Delsarte–Yudin bounds for 35 particles on the sphere S⁴ with the double-Gaussian potential exp(−r²) − 0.25 exp(−0.25r²)

N = 35 classical particles lie on the unit sphere in ℝ⁵, and r is the chord between two. The energy E sums exp(−r²) − 0.25 exp(−0.25r²) over all 595 pairs, and E₀ is its minimum. Particles may coincide.

Bounds are rounded outwards (lower ones down, upper ones up). Gaps and the slack on the trial come from the printed bounds, and shares of the slack are rounded so that they add up.

Write exp(−r²) − 0.25 exp(−0.25r²) as f(t), with t = x·y = 1 − r²/2. The zonal polynomials of S⁴ are P₁ = t, P₂ = (5t² − 1)/4, P₃ = (7t³ − 3t)/4, P₄ = (21t⁴ − 14t² + 1)/8, P₅ = (33t⁵ − 30t³ + 5t)/8, … By the addition theorem, each structure factor S_k = 1 + (2/35) Σ_pairs P_k(t) is a sum of squares. For h = Σ c_k P_k,
E = 612.5 c₀ − 17.5 h(1) + Σ_pairs (f − h) + 17.5 Σ_(k≥1) c_k S_k,
so E₀ ≥ 612.5 c₀ − 17.5 h(1) if h ≤ f and c₁, c₂, … ≥ 0. Numerically f = 0.0423 + 0.280 P₁ + 0.254 P₂ + 0.122 P₃ + 0.0399 P₄ + 0.00998 P₅ + 0.00202 P₆ + 0.000342 P₇ + (4.97×10⁻⁵) P₈ + … No coefficient with 1 ≤ k ≤ 20 is below −10⁻⁵.

Linear programs find h, and interval arithmetic proves h ≤ f. The dual optimum (uncertified) gives a particle w partners at each contact point t, and its first negative S_k shows the least degree worth trying next.
degree | t (w) with w ≥ 0.01 | f(t) | lower bound | next S_k ≤ −0.002 (k ≤ 20) | seconds
1 | −0.029 (34) | −0.022 | −13.0 | S₂ = −7.5 | 0.03
2 | −1 (5.3), 0.152 (28.7) | −0.074, 0.02 | 2.97 | S₃ = −7.4 | 0.04
3 | −0.49 (15.4), 0.352 (18.6) | −0.068, 0.093 | 11.90 | S₄ = −2.2 | 0.04
4 | −1 (1.3), −0.35 (17.2), 0.408 (15.5) | −0.074, −0.06, 0.12 | 12.826 | S₅ = −0.94 | 0.03
5 | −0.815 (3.3), −0.275 (16.3), 0.424 (14.5) | −0.074, −0.054, 0.129 | 12.9178 | S₈ = −0.69 | 0.04
8 | −1 (0.33), −0.757 (3.4), −0.265 (15.9), 0.425 (14.4) | −0.074, −0.074, −0.053, 0.129 | 12.9197 | S₉ = −0.50 | 0.04
11 | −0.89 (1.7), −0.595 (3.3), −0.246 (14.7), 0.426 (14.3) | −0.074, −0.071, −0.051, 0.13 | 12.9211 | – | 0.05

The best of 300 descents has, numerically, 35 inequivalent sites, with t from −0.999 to 0.577. Its S_k start 1.1×10⁻⁶, 8.8×10⁻⁵, 0.00071, 0.0085, 0.10, 3.5, 0.26, 1.2. Its verified energy gives 12.9211 ≤ E₀ ≤ 12.9625. Random positions average 25.20, so the correlation energy (the amount that the upper bound saves) is 12.24. Relative to the correlation energy, the gap is 212% at degree 1, 82% at 2, 8.7% at 3, 1.1% at 4, 0.37% at 5, 0.35% at 8 and 0.34% at 11.

A short certificate is exactly
h = 0.04189 + 0.2783 P₁ + 0.2505 P₂ + 0.1168 P₃ + 0.0348 P₄ + 0.006 P₅,
with h ≤ f proved on 10 subintervals. It has h(1) = 0.72829 against f(1) = 0.75, so E₀ ≥ 12.9125. Its slack on the trial is 0.0500. From unrounded values, the S_k supply 35.6% of that, including S₃ (2.9%), S₄ (10.4%) and S₅ (21.5%). The table shares out the rest, assigning the trial's pairs to the nearest local minimum of f − h.
t | P₁, P₂, P₃, P₄, P₅ | f | h | pairs | share of slack
−0.817 | −0.817, 0.584, −0.342, 0.126, 0.033 | −0.07437 | −0.07440 | 39 | 10.2%
−0.268 | −0.268, −0.16, 0.167, 0.013, −0.101 | −0.05343 | −0.05345 | 278 | 18.9%
0.424 | 0.424, −0.025, −0.185, −0.105, 0.036 | 0.12856 | 0.12856 | 278 | 35.3%

The same h gives E₀ ≥ 0.020945N² − 0.364145N for every N.
N | lower | upper
33 | 10.7923 | 10.8340
34 | 11.8314 | 11.8751
35 | 12.9125 | 12.9625
36 | 14.0355 | 14.0762
37 | 15.2003 | 15.2530